Lower bounds from spin-reflection positivity for a C₁₂H₁₂ hydrocarbon with one hexagon in the Hubbard model

The molecule is C₁₂H₁₂, with the SMILES C=CC=CC1=CC(=C)C(=C)C=C1. Its 12 carbons, numbered in that order, have one π orbital each, and the 12 bonds are 1–2–…–8, 9–10, 11–12, 5–12, 7–9 and 9–11. The Hamiltonian is H = −t Σ hᵢⱼ + U Σ nᵢ↑nᵢ↓, where hᵢⱼ = Σσ (c†ᵢσ cⱼσ + h.c.) hops along a bond. Here t = 1 and U = 3, so energies are in units of t.

E(M) is the lowest energy of this finite lattice model with 12 π electrons and Sᶻ = M, that is, with total spin at least M. We certify these energies and the spin gap.

Bounds are rounded outwards (lower ones down, upper ones up), unless marked ≈. Differences and percentages come from the printed numbers, and errors marked < are rounded up.

Atoms 1, 3, 5, 7, 10 and 11 form one sublattice, against six in the other, and we start from half the difference, M = 0. Exchange particles and holes for the down spins, with a sign on one sublattice. A state becomes a 924×924 matrix W, indexed by the occupations a of six up electrons and b of six down holes. H acts as L(W) = TW + WT + D∘W, where T is the spinless hopping, ∘ multiplies entries, and D(a, b) = 18 − 3a·b. The cross term is minus a Gram matrix.

Replacing a Hermitian W by |W| can't raise that term and changes no other, so some lowest state has W₀ ⪰ 0 (Lieb). If W ≻ 0 and L(W) ⪰ eW, then E(0) tr(W₀W) = tr(W₀L(W)) ≥ e tr(W₀W). This matrix form of Barta's bound needs only 924×924 factorizations for 853,776 amplitudes. The Hückel levels are ±2.270, ±1.770, ±1.357, ±1.203, ±0.600 and ±0.254. W = 1 has L(W) = 2T, so the lowest six give e ≈ 2×(−7.454) = −14.908. The best determinant found gives −7.01042 and a converged Lanczos vector −8.18895. Errors below are measured from the latter, as shares of the correlation energy between the two, 1.17853.

The matrix exp(−βT) is a projected spin-density-wave state, and multiplying its entries by exp(−gD), a Gutzwiller factor, keeps it positive. With tr W² = 1 and δ = 10⁻⁷ added to the diagonal, the largest e and the Rayleigh quotient bracket E(0) (a dash is below −100):

β | g = 0 | g = 0.05 | g = 0.1 | g = 0.2 | g = 0.3
0.3 | [−10.4, −5.5] | [−10.9, −5.1] | [−11.3, −4.6] | [−12.0, −3.6] | [−12.6, −2.8]
0.5 | [−12.0, −6.9] | [−9.5, −6.7] | [−9.9, −6.3] | [−10.8, −5.3] | [−11.6, −4.3]
0.7 | [−43, −7.29] | [−13.9, −7.38] | [−9.03, −7.25] | [−10.0, −6.5] | [−10.8, −5.4]
1.5 | [–, −6.7] | [−51, −7.42] | [−22, −7.84] | [−9.7, −7.93] | [−9.7, −7.27]
3 | [–, −6.1] | [−68, −7.0] | [−35, −7.58] | [−20, −7.98] | [−15.5, −7.55]
10 | [–, −5.9] | [–, −6.7] | [–, −7.37] | [−96, −7.83] | [−73, −7.48]

The best lower bound here, at β = 0.7 and g = 0.1, errs by 71%, and the best upper bound, at β = 3 and g = 0.2, by 18%. The latter state's own lower bound is worse than that of W = 1. Lanczos vectors grown from W = 1 needn't be positive, so δ is tuned for their lower bounds.

steps | least eigenvalue of W | δ | E(0) ≥ | error | E(0) ≤ | error
4 | −0.03 | 0.1 | −11.21 | 256% | −6.629 | 132%
8 | −0.01 | 0.1 | −9.78 | 135% | −7.935 | 22%
12 | −0.005 | 0.1 | −11.25 | 260% | −8.151 | 3.2%
16 | −7×10⁻⁴ | 0.003 | −10.22 | 172% | −8.1860 | 0.25%
24 | −2×10⁻⁵ | 10⁻⁴ | −8.45 | 22% | −8.18893 | 0.0017%
32 | −10⁻⁶ | 3×10⁻⁵ | −8.249 | 5.1% | −8.18895 | <0.0009%

After 87 Lanczos steps, W's eigenvalues begin 0.727, 0.378, 0.266, 0.196 and 0.179, and six of the 924 are below 10⁻⁷. With δ = 10⁻⁹ it proves −8.18896 ≤ E(0) ≤ −8.18895, in 15 s. Other sectors go the same way.

M | size of W | free electrons | E(M) ≥ | E(M) ≤ | E(M) − E(M − 1)
0 | 924 | −14.908 | −8.1890 | −8.1889 | –
1 | 792 | −14.400 | −7.9192 | −7.9191 | [0.2697, 0.2699]
2 | 495 | −13.200 | −7.2981 | −7.2980 | [0.6210, 0.6212]
3 | 220 | −10.794 | −6.0025 | −6.0024 | [1.2955, 1.2957]
4 | 66 | −8.080 | −4.4190 | −4.4188 | [1.5834, 1.5837]
5 | 12 | −4.540 | −2.4405 | −2.4404 | [1.9783, 1.9786]
6 | 1 | 0.000 | 0.0000 | 0.0000 | [2.4404, 2.4405]

So the ground state is a singlet, and the lowest state of higher spin is 0.2697 to 0.2699 above it, against 0.508 for free electrons.